Seven strictly correlated dipoles in a power-law dot with a dome-shaped core

In the continuous plane, seven dipoles have a density ρ that is the sum of a part ∝ (1 − r²/4) for r < 2, holding 2, and a part ∝ (1 + r²/100)⁻⁴, holding 5. Pairs at distance d repel with w = 1/d³. V is the least mean repulsion of any plan, a joint distribution of the 7 positions with density ρ.

Bounds on V are rounded outwards (lower ones down, upper ones up), and percentages come from the printed numbers unless stated otherwise.

A first bound uses only ∫r²ρ = 2·(4/3) + 5·50 = 758/3. As Σ_{i<j} d² = 7Σ|r_i|² − |Σr_i|², the mean d² of the 21 pairs is at most (1/3)·(758/3) ≈ 84.2, and since w is falling and convex in d², V is at least 21 times w at that d²: V ≥ 0.027.

Upper bounds. The mean number N(r) within r is 1, 2, … at r = 0.988, 1.54, 2.78, 4.31, 5.98, 8.43. Cut ρ into 1400 thin annuli of equal weight, deal them into 200 equally likely configurations, optimize each one's angles and rotate it at random. Placing dipoles at N(r) = t, 1 + t, 2 + t, … for 0 < t < 1 gives V ≤ 0.48454, the zigzag t, 2 − t, 2 + t, 4 − t, 4 + t, … gives 0.41848, and annealing the deal gives 0.40372 (3 s).

Lower bounds. Suppose w ≥ g = u(r) + u(r′) + Σ_{l≤L} K_l(r, r′) cos lθ at all radii and mutual angles θ, where each kernel K_l is positive semidefinite. Summed over all pairs and self-pairs, its term is a sum of squared multipole moments, which average at least those of ρ (zero for l > 0). So V ≥ 6∫ρu + ½∬ρρK₀ − ½Σ∫ρK_l(r, r). A semidefinite program finds g in 18 radial splines, and interval arithmetic checks it everywhere, lowering it slightly where needed. Gaps to the best plan are relative to its repulsion:
L | unknowns | V ≥ | gap | time | g at r = r′ = 3.6
0 | 171 | 0.27089 | 33% | 5 s | 0.00268
1 | 342 | 0.39169 | 3.0% | 12 s | 0.00621 + 0.00426 cos θ
2 | 513 | 0.40032 | 0.84% | 18 s | 0.01058 + 0.01136 cos θ + 0.00315 cos 2θ
3 | 684 | 0.40058 | 0.78% | 21 s | 0.01103 + 0.01200 cos θ + 0.00360 cos 2θ + 0.00020 cos 3θ
4 | 855 | 0.40071 | 0.75% | 19 s | 0.01096 + 0.01204 cos θ + 0.00360 cos 2θ + 0.00016 cos 3θ + 0.00014 cos 4θ
6 | 1197 | 0.40090 | 0.70% | 34 s | 0.01087 + 0.01190 cos θ + 0.00353 cos 2θ + 0.00011 cos 3θ + 0.00013 cos 4θ + 0.00011 cos 5θ + 0.00004 cos 6θ
8 | 1539 | 0.40091 | 0.70% | 39 s | 0.01092 + 0.01197 cos θ + 0.00356 cos 2θ + 0.00010 cos 3θ + 0.00014 cos 4θ + 0.00010 cos 5θ + 0.00005 cos 6θ
Terms of g under 0.000005 in size are left out.

So 0.40091 ≤ V ≤ 0.40372. What follows is uncertified. In the best plan, multipole fluctuations account for 9% of the unrounded gap (l = 0), 6% (l = 1), 2% (l = 2) and 6% (l = 4). The rest is any other l, w − g on the plan's pairs, and discretization.

The bound's derivative approximates the Kantorovich potential v = δV/δρ; a trap −v would balance the repulsion. The last three columns are averages over the best plan, for a dipole at r and for the count within r:
r | N(r) | ρ | v − v(14) | outward force | distance to nearest neighbour | count's variance
0.42 | 0.20 | 0.35 | 0.655 | 0.25 | 2.0 | 0.16
0.75 | 0.61 | 0.32 | 0.560 | 0.32 | 1.8 | 0.24
1.1 | 1.20 | 0.27 | 0.446 | 0.33 | 1.9 | 0.16
1.5 | 1.94 | 0.18 | 0.325 | 0.27 | 2.0 | 0.61
2 | 2.56 | 0.041 | 0.211 | 0.18 | 2.2 | 0.30
3.1 | 3.20 | 0.033 | 0.0933 | 0.061 | 3.1 | 0.16
4 | 3.80 | 0.026 | 0.0535 | 0.031 | 3.7 | 0.59
5 | 4.44 | 0.020 | 0.0313 | 0.016 | 4.5 | 0.46
6.2 | 5.12 | 0.013 | 0.0177 | 0.0078 | 5.3 | 0.10
7.7 | 5.76 | 0.0074 | 0.00926 | 0.0039 | 6.4 | 0.40
10 | 6.38 | 0.0030 | 0.00350 | 0.0016 | 8.4 | 0.31
14 | 6.81 | 0.00062 | 0 | 0.00047 | 12 | 0.16

How closely the rounded series for g follow w at r = r′ = 3.6:
θ | w | L = 1 | L = 2 | L = 4 | L = 8
15° | 1.20478 | 0.01032 | 0.02428 | 0.02589 | 0.02573
30° | 0.15453 | 0.00990 | 0.02199 | 0.02312 | 0.02286
45° | 0.04781 | 0.00922 | 0.01861 | 0.01922 | 0.01910
60° | 0.02143 | 0.00834 | 0.01469 | 0.01495 | 0.01506
75° | 0.01188 | 0.00731 | 0.01079 | 0.01092 | 0.01103
90° | 0.00758 | 0.00621 | 0.00743 | 0.00750 | 0.00745
105° | 0.00537 | 0.00511 | 0.00491 | 0.00491 | 0.00478
120° | 0.00412 | 0.00408 | 0.00333 | 0.00323 | 0.00319
150° | 0.00297 | 0.00252 | 0.00232 | 0.00226 | 0.00230
180° | 0.00268 | 0.00195 | 0.00237 | 0.00250 | 0.00250

Each program's dual is a relaxed pair distribution. In any plan 7 + 2⟨Σ_{i<j} cos lθ⟩ is a mean square, but these distributions need to keep it nonnegative only for l ≤ L:
l | L = 1 | L = 2 | L = 4 | L = 8 | plan
1 | 0.3 | 0.3 | 0.4 | 0.4 | 0.4
2 | −24 | 0.9 | 0.9 | 0.8 | 0.6
3 | 21 | −6 | 2.7 | 2.1 | 4
4 | 26 | 22 | 21 | 20 | 27
5 | −6 | −6 | 2.9 | 1.3 | 1.4
6 | 0.7 | 12 | 10 | 7 | 4

Some of the plan's configurations, as radii and angles from the outermost, with their repulsion before rounding:
12 at 0°, 9.1 at 92°, 3.7 at 286°, 3.5 at 202°, 2.0 at 13°, 1.8 at 113°, 0.30 at 253°: repulsion 0.378
10 at 0°, 8.0 at 86°, 4.2 at 279°, 4.0 at 191°, 1.7 at 4°, 1.6 at 106°, 0.52 at 240°: repulsion 0.410
9.5 at 0°, 7.3 at 83°, 4.6 at 279°, 4.4 at 188°, 1.6 at 3°, 1.4 at 108°, 0.68 at 240°: repulsion 0.426
16 at 0°, 6.2 at 90°, 5.7 at 271°, 3.1 at 182°, 2.6 at 0°, 0.95 at 93°, 0.81 at 268°: repulsion 0.380
7.8 at 0°, 6.7 at 81°, 5.4 at 275°, 4.9 at 178°, 1.4 at 354°, 1.2 at 106°, 0.93 at 234°: repulsion 0.439